Completing the square for a particle on the 3-sphere

(a) A particle on the unit 3-sphere has H = −∇² + V with V = cos θ + 2 cos²θ (ħ²/2m = 1), where θ is the angle from a pole. E₀ is its lowest energy. Bound E₀ from below by factorizing H, and from above by a trial state.
(b) As in (a), with V = cos θ + 10 cos²θ.

Bounds are rounded outwards (lower ones down, upper ones up). Gaps, and the percentages by which bounds miss, come from the rounded numbers as printed.

(a) The ground state has no node, so work among functions of θ alone. Here ∇²ψ = ψ″ + 2ψ′ cot θ, with weight sin²θ. With c = cos θ ∈ [−1, 1], V = 2c² + c.

For real W(θ), integrating ‖ψ′ + Wψ‖² by parts gives H = A†A + U, with A = d/dθ + W and U = V + div W − W², where div W = W′ + 2W cot θ. As A†A ≥ 0, E₀ ≥ inf U, and a number lies under U if the difference can be written with no negative term.

With W = ac sin θ, U = a²c⁴ + (−a² + 4a + 2)c² + c − a, and inf U is largest near a = −0.232. For W = −(c/4) sin θ,
  div W = 1/4 − c² and W² = c²/16 − c⁴/16
  U = c⁴/16 + 15c²/16 + c + 1/4
  U + 1/50 = c⁴/16 + 15c²/16 + c + 27/100 = (25/27)(c + 27/50)² + c⁴/16 + 5c²/432 ≥ 0
so E₀ ≥ −1/50 = −0.02.

With W = (bc + a) sin θ, U = b²c⁴ + 2abc³ + (a² − b² + 4b + 2)c² + (−2ab + 3a + 1)c − a² − b, and inf U is largest near a = −0.264 and b = −0.462. For W = (−7c/15 − 4/15) sin θ,
  div W = −28c²/15 − 4c/5 + 7/15 and W² = −49c⁴/225 − 56c³/225 + 11c²/75 + 56c/225 + 16/225
  U = 49c⁴/225 + 56c³/225 − c²/75 − 11c/225 + 89/225
  U − 193/500 = (49/225)(c² + 4c/7 − 1/5)² + (1/375)(c + 1/6)² + 13/16875 ≥ 0
so E₀ ≥ 193/500 = 0.386.

Upper bound. The mean energy of any trial state is at least E₀. Take ψ = 1 − c/4, so that ψ′ = (1/4) sin θ. Averaging over the normalized measure, ⟨cⁿ⁺²⟩/⟨cⁿ⟩ = (n + 1)/(n + 4) and odd moments vanish, so ⟨c²⟩ = 1/4 and ⟨c⁴⟩ = 1/8. Then
  norm = ⟨c²/16 − c/2 + 1⟩ = 1/64 + 1 = 65/64
  kinetic = ⟨−c²/16 + 1/16⟩ = −1/64 + 1/16 = 3/64
  potential = ⟨c⁴/8 − 15c³/16 + 3c²/2 + c⟩ = 1/64 + 3/8 = 25/64
and E₀ ≤ (3/64 + 25/64)/(65/64) = 28/65 < 0.4308.

A more flexible state does better. Take ψ = 1 − c/4 − c²/5, so that ψ′ = (2c/5 + 1/4) sin θ. With ⟨c⁶⟩ = 5/64 as well,
  norm = ⟨c⁴/25 + c³/10 − 27c²/80 − c/2 + 1⟩ = 1/200 − 27/320 + 1 = 1473/1600
  kinetic = ⟨−4c⁴/25 − c³/5 + 39c²/400 + c/5 + 1/16⟩ = −1/50 + 39/1600 + 1/16 = 107/1600
  potential = ⟨2c⁶/25 + 6c⁵/25 − 23c⁴/40 − 107c³/80 + 3c²/2 + c⟩ = 1/160 − 23/320 + 3/8 = 99/320
and E₀ ≤ (107/1600 + 99/320)/(1473/1600) = 602/1473 < 0.4087.

So 0.3860 ≤ E₀ ≤ 0.4087, a gap of 4.3% of the zero-point energy (0.533). Numerically (uncertified) E₀ ≈ 0.40810. On the same scale the lower bounds −0.0200 and 0.3860 miss it by 80% and 4.1%, and the upper bounds 0.4308 and 0.4087 by 4.3% and 0.11%. In the numerical state, and for the last W, ⟨A†A⟩ makes up 1% of E₀ − 193/500 and ⟨U − 193/500⟩ the other 99%.

(b) With c = cos θ ∈ [−1, 1], V = 10c² + c.

With W = ac sin θ, U = a²c⁴ + (−a² + 4a + 10)c² + c − a, and inf U is largest near a = −1.68. For W = −(3c/2) sin θ,
  div W = 3/2 − 6c² and W² = 9c²/4 − 9c⁴/4
  U = 9c⁴/4 + 7c²/4 + c + 3/2
  U − 4/3 = 9c⁴/4 + 7c²/4 + c + 1/6 = (3/2)(c + 1/3)² + 9c⁴/4 + c²/4 ≥ 0
so E₀ ≥ 4/3 > 1.333.

With W = (bc + a) sin θ, U = b²c⁴ + 2abc³ + (a² − b² + 4b + 10)c² + (−2ab + 3a + 1)c − a² − b, and inf U is largest near a = −0.161 and b = −1.87. For W = (−23c/12 − 1/6) sin θ,
  div W = −23c²/3 − c/2 + 23/12 and W² = −529c⁴/144 − 23c³/36 + 175c²/48 + 23c/36 + 1/36
  U = 529c⁴/144 + 23c³/36 − 21c²/16 − 5c/36 + 17/9
  U − 87/50 = (529/144)(c² + 2c/23 − 1/5)² + (1/63)(c − 7/20)² + 571c²/5040 ≥ 0
so E₀ ≥ 87/50 = 1.74.

Upper bound. Take ψ = 1 − c/2, so that ψ′ = (1/2) sin θ. Averaging over the normalized measure, ⟨cⁿ⁺²⟩/⟨cⁿ⟩ = (n + 1)/(n + 4) and odd moments vanish, so ⟨c²⟩ = 1/4 and ⟨c⁴⟩ = 1/8. Then
  norm = ⟨c²/4 − c + 1⟩ = 1/16 + 1 = 17/16
  kinetic = ⟨−c²/4 + 1/4⟩ = −1/16 + 1/4 = 3/16
  potential = ⟨5c⁴/2 − 39c³/4 + 9c² + c⟩ = 5/16 + 9/4 = 41/16
and E₀ ≤ (3/16 + 41/16)/(17/16) = 44/17 < 2.589.

A more flexible state does better. Take ψ = 1 − c/12 − 2c²/3, so that ψ′ = (4c/3 + 1/12) sin θ. With ⟨c⁶⟩ = 5/64 as well,
  norm = ⟨4c⁴/9 + c³/9 − 191c²/144 − c/6 + 1⟩ = 1/18 − 191/576 + 1 = 139/192
  kinetic = ⟨−16c⁴/9 − 2c³/9 + 85c²/48 + 2c/9 + 1/144⟩ = −2/9 + 85/192 + 1/144 = 131/576
  potential = ⟨40c⁶/9 + 14c⁵/9 − 947c⁴/72 − 431c³/144 + 59c²/6 + c⟩ = 25/72 − 947/576 + 59/24 = 223/192
and E₀ ≤ (131/576 + 223/192)/(139/192) = 800/417 < 1.919.

So 1.740 ≤ E₀ ≤ 1.919, a gap of 9.3% of the zero-point energy (1.92). Numerically (uncertified) E₀ ≈ 1.8967. On the same scale the lower bounds 1.333 and 1.740 miss it by 29% and 8.2%, and the upper bounds 2.589 and 1.919 by 36% and 1.2%. In the numerical state, and for the last W, ⟨A†A⟩ makes up 3% of E₀ − 87/50 and ⟨U − 87/50⟩ the other 97%.